The saturation field of the spin-(½, 3/2) Ising–Heisenberg two-leg ladder

Each cell n ∈ ℤ has spins aₙ and bₙ of lengths ½ and 3/2 (ħ = 1), and

H = H₀ − h Sᶻ_total, with H₀ = Σₙ [aᶻₙaᶻₙ₊₁ + bᶻₙbᶻₙ₊₁ + aₙ·bₙ].

Bracket h_sat, the least h at which the polarized state is a ground state.

Upper bounds are rounded up, after adding a tiny safety margin.

The polarized state has ⟨H₀⟩ = 1/4 + 9/4 + 3/4 = 3.25 per cell. A magnon (one spin lowered by a step) of momentum k costs an eigenvalue of h + T, where the Hermitian matrix T has

T_aa = −2.5, T_bb = −3.5, T_ab = 0.5√3.

At every k, det(h + T) = (h − 4)(h − 2). The largest root in h is the same at every k (a flat band). Below it a magnon lowers the energy, so h_sat ≥ h₁ = 4.

For each spin let ν = s − Sᶻ and β = S⁺/√(2s). Then, summing the quadratic form over sites, H = const + β†(h + T)β + V, with

V = Σₙ [ν(aₙ)ν(aₙ₊₁) + ν(bₙ)ν(bₙ₊₁) + ν(aₙ)ν(bₙ) + (h − 3.5) ν(bₙ)(ν(bₙ) − 1)/3].

At h = 4, with |A|² = A†A, β†(h + T)β = Σₙ [(1/6) |3a⁺ₙ + b⁺ₙ|²]. Every part is nonnegative at h₁, so h_sat = h₁ exactly.

For comparison, H is the sum of the translates of

K = aᶻ₁aᶻ₂ + bᶻ₁bᶻ₂ + (1/2) (a₁·b₁ + a₂·b₂) − h[(1/2) (aᶻ₁ + aᶻ₂ + bᶻ₁ + bᶻ₂)],

whose polarized state lies below all its states with 1, 2, 3 and 4 magnons beyond h ≈ 4.00000, 3.707, 3.577 and 3.324 respectively (no larger number needs more than the highest of these), so h_sat ≤ 4.00001.

With coupling g on aₙ·bₙ, the cluster a₁…b₃ confirms each h₁ as h_sat to 0.00001:

g | h₁ | reached at
−1 | 1 + √3 ≈ 2.7321 | every k
0.25 | (9 + √13)/4 ≈ 3.1514 | every k
0.5 | (5 + √3)/2 ≈ 3.3660 | every k
1.5 | (7 + √7)/2 ≈ 4.8229 | every k
2 | 4 + √3 ≈ 5.7321 | every k
3 | 5 + √7 ≈ 7.6458 | every k